Local energies of the spin-1 XXZ comb with a field along z

Each cell n ∈ ℤ has spins aₙ and bₙ of length 1 (ħ = 1), and

H = Σₙ [−(aˣₙaˣₙ₊₁ + aʸₙaʸₙ₊₁) − 2 aᶻₙaᶻₙ₊₁ + 2 (aˣₙbˣₙ + aʸₙbʸₙ) + 4 aᶻₙbᶻₙ − 3 (aᶻₙ + bᶻₙ)].

Bound the ground-state energy per cell, e, by Barta's inequality with Jastrow functions.

Bounds are rounded outwards (lower ones down, upper ones and ⟨H⟩ up). Gaps come from the printed bounds.

Turning every aₙ by π about z leaves no positive off-diagonal element. The ground state is then nonnegative, so for any ψ > 0, e is an average of the local energy Hψ/ψ per cell over configurations, and at least its minimum. For spins of length s and z component m, put ψ = φ Π √binomial(2s, s + m). A step from m to m ± 1 then contributes s ∓ m in place of a square root. A pattern lists the sites in the order a₁, b₁, a₂, … and repeats. In patterns, +, 0 and − are m = 1, 0 and −1.

For φ = 1 the local energy is −4 on ++, −7 on +0, −10 on +−, −6 on 0+, −8.5 on +0+− and −8 on +−−+, and a search of all patterns finds nothing lower than −10.

For φ = Πₙ u^((aᶻₙ)²) v^((bᶻₙ)²), lowering aᶻₙ and raising aᶻₙ₊₁ multiplies φ by u^(−2aᶻₙ + 2aᶻₙ₊₁ + 2); lowering aᶻₙ and raising bᶻₙ, by u^(−2aᶻₙ + 1) v^(2bᶻₙ + 1) (with the values before the move).

pattern | local energy | at u = 3/2, v = 5/3
++ | −4 | −4.0000
+0 | −5 − 2u⁻¹v | −7.2222
+− | −6 − 4u⁻¹v⁻¹ | −7.6000
0+ | −3 − 2uv⁻¹ − u² | −7.0500
00 | −2uv − u² | −7.2500
+0+− | −5.5 − 2u⁻¹v⁻¹ − u⁻¹v | −7.4111

Each piece of the local energy depends on at most three consecutive spins, so a configuration is a path through overlapping words, and the lowest is a cycle. The table shows a few, including the lowest from a search of them all, the pattern +−, so e ≥ −7.6.

For φ = Πₙ u^(aᶻₙbᶻₙ) v^((bᶻₙ)²) w^(bᶻₙaᶻₙ₊₁), lowering aᶻₙ and raising aᶻₙ₊₁ multiplies φ by u^(−bᶻₙ + bᶻₙ₊₁) w^(−bᶻₙ₋₁ + bᶻₙ); lowering aᶻₙ and raising bᶻₙ, by u^(aᶻₙ − bᶻₙ − 1) v^(2bᶻₙ + 1) w^(−bᶻₙ₋₁ + aᶻₙ₊₁).

pattern | local energy | at u = 3/7, v = 7/6, w = 3/4
++ | −4 | −4.0000
+0 | −5 − 2vw | −6.7500
+− | −6 − 4uv⁻¹w² | −6.8265
0+ | −4 − 2v⁻¹w | −5.2857
+++−00 | −8/3 − (1/3)(u⁻¹w⁻¹ + u⁻¹vw⁻² + u⁻¹vw² + uw⁻²) − (4/3)uv⁻¹w⁻¹ | −6.7343
+0+−00 | −3 − (1/3)(u⁻¹vw⁻² + u⁻¹vw² + w⁻¹ + uw⁻¹) − (2/3)vw − (4/3)uv⁻¹ | −6.83164
+−000+ | −7/3 − (1/6)(u⁻¹w⁻¹ + uw) − (1/3)(u⁻¹vw⁻¹ + u⁻¹vw + uw⁻² + u²w⁻¹) − (2/3)v⁻¹w⁻¹ − (4/3)uv⁻¹w⁻¹ | −6.5464

With words of five spins, the search finds no cycle below the pattern +0+−00, so e ≥ −6.8317.

A matrix-product state of bond dimension 32 gives e ≤ −6.522. Each row below optimizes one factor for every product of z components of its type, but for the conserved total, whose factor affects only ⟨H⟩ and is tuned for that. Distances count places in the order above. The factors printed above were simplified, so a row of the same type can do better. A gap is the distance to −6.522 as a fraction of |e| ≈ 6.522.

products | factors | e ≥ | gap | some lowest patterns | ⟨H⟩ in ψ | time without ⟨H⟩
one site | 3 | −7.496 | 15% | +0, +−, 00 | −4.497 | 0.01 s
pairs, distance ≤ 1 | 5 | −6.800 | 4.3% | +−, −+, +++−00 | −5.662 | 0.02 s
pairs, distance ≤ 2 | 7 | −6.705 | 2.8% | +0, +−, −+ | −5.758 | 0.04 s
pairs, distance ≤ 3 | 9 | −6.665 | 2.2% | +0, +−, −+ | −5.789 | 0.4 s
degree ≤ 4, distance ≤ 1 | 11 | −6.731 | 3.2% | +−, −+, +++−−0 | −5.804 | 0.07 s
degree ≤ 4, distance ≤ 2 | 27 | −6.615 | 1.4% | +0, +−, 00 | −5.678 | 1 s

So local energies and that state give −6.615 ≤ e ≤ −6.522. The lower bound comes from the optimized factors of the row “degree ≤ 4, distance ≤ 2”, by a separate certificate that is not printed. For comparison, locally translation-invariant density matrices on six spins give e ≥ −6.538 (1 s), a gap of 0.016, which is 5.8 times narrower than the 0.093 of local energies. Altogether, with those density matrices, −6.538 ≤ e ≤ −6.522.